44 particles with the Coulomb repulsion 1/r in a periodic 2D cell

44 identical classical particles lie in a periodic cell of area 44, which is a 60° rhombus. They and their images interact by v(r) = 1/r, in a uniform neutralizing background. Enclose e₀, the least value of the energy per particle e.

Bounds, including those on the frustration, are rounded outwards (lower ones down, upper ones up) after allowing for numerical error, which can move even a round value. Gaps come from the printed bounds.

The edges are 7.128, 7.128, and the wave exp(2πik·x) with indices (n₁ n₂) has k² = q/38.105, where q = n₁² + n₂² − n₁n₂. Take Ewald's split v = s + w with s = erfc(√π r)/r, and let a hat denote the Fourier transform. Then e = b + ½ Σ s(r) + ½ Σ m ŵ(k). The first sum is over a particle's partners and images, averaged over particles, and the second over k ≠ 0, with m = |Σ exp(2πik·x)|²/1936. The constant is b = [−ŝ(0) − w(0)]/2 = −2. Both sums are nonnegative, so e₀ ≥ −2.0001.

A Bravais lattice fits if its reciprocal basis has integer indices with determinant ±44. The best found are:
basis | q | first three r (partners) | ½ Σ s | ½ Σ m ŵ | e, at most
(7 5) (1 7) | 39, 43 | 1.012 (2), 1.062 (2), 1.168 (2) | 0.021313 | 0.021313 | −1.95737
(7 3) (4 8) | 37, 48 | 0.985 (2), 1.122 (2), 1.134 (2) | 0.02204 | 0.02204 | −1.95592
(1 6) (8 4) | 31, 48 | 0.902 (2), 1.122 (2), 1.326 (2) | 0.0315 | 0.0315 | −1.9370
(6 4) (1 8) | 28, 57 | 0.857 (2), 1.223 (2), 1.265 (2) | 0.03993 | 0.03993 | −1.9201
The best of 304 numerical descents is lower by 0.00015. A particle's nearest partners average 0.14 at 0.93, 0.27 at 0.97–0.98, 0.55 at 1.02–1.03, 4.77 at 1.04–1.15, 0.14 at 1.23 and 0.14 at 1.26, and its verified energy gives e₀ ≤ −1.95752.

Following Delsarte and Yudin, move a function g(x) = Σ g_k cos(2πk·x)/44 from the first sum to the second. Both stay nonnegative if g lies below s summed over images and g_k ≥ −ŵ(k), and the bound rises by [g₀ − g(0)]/2. Linear programs find g, and Taylor bounds on boxes prove the inequality. Gaps are relative to the 0.0425 between b and the upper bound. Unused waves have g_k = 0, so their ½ Σ m ŵ is dropped, which is listed for the best trial on the same scale. The relaxed (dual) optimum can give an unused wave an impossible m ≤ −0.002, and the first with k² < 5.5 is named.
q up to | waves | lower bound | gap | dropped | violated | seconds
12 | 42 | −1.9977 | 95% | 50% | m(4 3) = −0.32 | 0.1
25 | 90 | −1.9843 | 63% | 49% | m(6 3) = −0.15 | 0.2
39 | 150 | −1.9807 | 55% | 43% | m(8 7) = −0.077 | 0.2
84 | 312 | −1.96056 | 7.2% | under 0.1% | m(10 9) = −0.035 | 0.2
127 | 462 | −1.96024 | 6.4% | under 0.1% | m(12 11) = −0.016 | 0.7
192 | 690 | −1.96021 | 6.3% | under 0.1% | m(16 9) = −0.041 | 1.4
So −1.96021 ≤ e₀ ≤ −1.95752.

Some waves of the best certificate, with m averaged over those related by symmetry (uncertified; 0 means zero within the solvers' tolerance):
indices | number | q | k | ŵ | ŵ + g_k | m, relaxed | m, trial
(1 1) | 6 | 1 | 0.162 | 4.23 | 4.28 | 0 | 5×10⁻⁷
(2 1) | 6 | 3 | 0.281 | 1.72 | 1.75 | 0 | 8×10⁻⁷
(2 2) | 6 | 4 | 0.324 | 1.29 | 1.32 | 0 | 1×10⁻⁵
(4 3) | 12 | 13 | 0.584 | 0.245 | 0.234 | 0 | 0.00013
(5 4) | 12 | 21 | 0.742 | 0.0846 | 0.0653 | 0 | 0.00035
(5 5) | 6 | 25 | 0.810 | 0.0523 | 0.0335 | 0 | 9×10⁻⁵
(6 3) | 6 | 27 | 0.842 | 0.0414 | 0.0226 | 0 | 4×10⁻⁵
(6 4) | 12 | 28 | 0.857 | 0.0369 | 0.0188 | 0 | 0.0002
(6 5) | 12 | 31 | 0.902 | 0.0263 | 0.0105 | 0 | 0.0016
(6 6) | 6 | 36 | 0.972 | 0.0153 | 0.0027 | 0 | 3×10⁻⁵
(7 4) | 12 | 37 | 0.985 | 0.0137 | 0.0015 | 0 | 0.017
(7 5) | 12 | 39 | 1.012 | 0.0111 | 0.00066 | 0 | 0.013
(7 6) | 12 | 43 | 1.062 | 0.00730 | 0 | 0.40 | 0.39
(8 4) | 6 | 48 | 1.122 | 0.00437 | 0 | 0.047 | 0.0099
(7 7) | 6 | 49 | 1.134 | 0.00395 | 0 | 0.15 | 0.016
(8 5) | 12 | 49 | 1.134 | 0.00395 | 0 | 0.0079 | 0.0082
(8 6) | 12 | 52 | 1.168 | 0.00292 | 0.00030 | 0 | 0.019
(8 7) | 12 | 57 | 1.223 | 0.00178 | 0.00070 | 0 | 0.018
(9 5) | 12 | 61 | 1.265 | 0.00120 | 0.0018 | 0 | 0.0034
(9 6) | 12 | 63 | 1.286 | 0.000986 | 0.0019 | 0 | 0.0068
(8 8) | 6 | 64 | 1.296 | 0.000895 | 0.0013 | 0 | 0.011
Over all waves, and from unrounded values, the trial's ½ Σ (ŵ + g_k) m is 58% of the gap, with 7% from (4 3), and its pairs' s − g is the rest.

The infinite triangular crystal has e = −1.960516. This cell provably frustrates it, by between 0.00030 and 0.0030 per particle.